Eight pairs in 16 uncorrelated levels, with repulsive pairing

A grain has 16 twofold levels at ε₁, …, ε₁₆ = 0, 0.2, 0.4, 0.4, 2.9, 3.3, 3.8, 4.7, 4.9, 6.3, 7.4, 9, 10.8, 11.3, 11.5, 15. With b_i† creating a pair in level i and n_i = b_i†b_i = 0 or 1, H = Σ 2ε_i n_i − Σ G_ij b_i†b_j, where G_ij = −0.5 for all i and j. Bound the lowest energy E of 16 electrons that are all paired (12,870 states).

After allowing for any numerical error, bounds are rounded outwards (lower ones down, upper ones up). Gaps come from the printed numbers.

The best single filling of eight levels gives E ≤ 31.4 + 4 = 35.4. Second-order perturbation theory lowers that by 0.5²/0.4 + 0.5²/2.2 + 0.5²/3.2 + 0.5²/3.2 + … (64 terms) ≈ 2.055, to 33.345, which the bounds below show to be under E. ⟨H⟩ is linear in the positive matrix P_ij = ⟨b_i†b_j⟩ of trace 8, and a single pair's energies are ≥ 0.10, 0.52, 0.79, 1.79, …, so E ≥ 8·0.10 = 0.80. Yang's cap of 8·9/16 = 9/2 on P's eigenvalues gives E ≥ (9/2)·0.10 + (7/2)·0.52 ≥ 2.27.

Projected BCS gives E ≤ 34.5363 and diagonalization gives E ≤ 34.4304, a gain of 0.9696 on the single filling, and gaps are shares of that. Minimizing ⟨H⟩ under more and more conditions that every state obeys (⪰ 0 marks a Gram matrix) gives lower bounds:
(1) P ⪰ 0, ⟨n_i⟩ ≤ 1 and Σ⟨n_i⟩ = 8 (136 moments, 50 ms): E ≥ 31.3999, gap 313%. This optimum has |P(1,8)| = 0.17, above √((1 − ⟨n₁⟩)(1 − ⟨n₈⟩)) = √((1 − 1.00)(1 − 1.00)), which (2) forbids.
(2) Holes, ⟨b_i b_j†⟩ ⪰ 0 (136 moments, 60 ms): E ≥ 34.4248, gap 0.58%.
(3) Positive density matrices for all 120 sets of two levels (256 moments, 0.4 s): E ≥ 34.4248, no gain to these digits.
(4) ⟨n_i n_j⟩ ⪰ 0 and Σ_j ⟨n_i n_j⟩ = 8⟨n_i⟩ (256 moments, 0.4 s): E ≥ 34.4248, no gain to these digits. This optimum violates (5), with the eigenvalue −0.0083 at k = 8.
(5) The 32 matrices ⟨m b_i†b_j + (1 − m) b_j b_i†⟩ ⪰ 0, with m = n_k or 1 − n_k and i, j ≠ k (256 moments, 0.7 s): E ≥ 34.4261, gap 0.44%.
(6) Both halves of (5) separately, with Σ_(k≠i,j) ⟨n_k b_i†b_j⟩ = 7 P_ij for i ≠ j (1,936 moments, 5 s): E ≥ 34.4272, gap 0.33%.
At (5), dropping (2) gives 34.3919, (3) gives 34.4248 and (4) gives 34.4261.

Some of the moments at some of these optima (uncertified), beside the trial states':
optimum | (1) | (2) | (4) | projected BCS | diagonalization
⟨n₁⟩ | 1.00 | 1.00 | 1.00 | 1.00 | 1.00
⟨n₅⟩ | 1.00 | 0.99 | 0.99 | 0.99 | 0.99
⟨n₆⟩ | 1.00 | 0.99 | 0.99 | 0.99 | 0.99
⟨n₇⟩ | 1.00 | 0.99 | 0.99 | 0.99 | 0.99
⟨n₈⟩ | 1.00 | 0.83 | 0.83 | 0.98 | 0.83
⟨n₉⟩ | 0.00 | 0.17 | 0.17 | 0.03 | 0.18
⟨n₁₀⟩ | 0.00 | 0.01 | 0.01 | 0.01 | 0.01
⟨n₁₁⟩ | 0.00 | 0.01 | 0.01 | 0.01 | 0.01
⟨n₁₂⟩ | 0.00 | 0.005 | 0.005 | 0.01 | 0.005
⟨n₁₆⟩ | 0.00 | 0.002 | 0.002 | 0.002 | 0.002
P(8,1) | −0.17 | 0.01 | 0.01 | 0.01 | 0.01
P(8,7) | −0.12 | 0.03 | 0.03 | 0.01 | 0.03
P(8,9) | 0.00 | −0.37 | −0.37 | −0.09 | −0.37
P(8,10) | 0.00 | −0.05 | −0.05 | −0.06 | −0.04
P(8,16) | 0.00 | −0.01 | −0.01 | −0.02 | −0.01
P's top eigenvalue | 1.19 | 1.12 | 1.12 | 1.10 | 1.12

In all, E is 34.4272 to 34.4304, with the lower bound from step (6), whose own certificate isn't printed. Other sectors are bounded by separate runs of step (6) and of the trial states. A single electron added to level 9 blocks it and brings ε = 4.9, for an energy of 39.5910 to 39.5938, while 8 pairs have 34.4272 to 34.4304 and 9 have 44.8822 to 44.8857. The first minus the mean of the other two, an odd–even difference, is −0.0671 to −0.0609, so this odd state lies below the paired states' mean.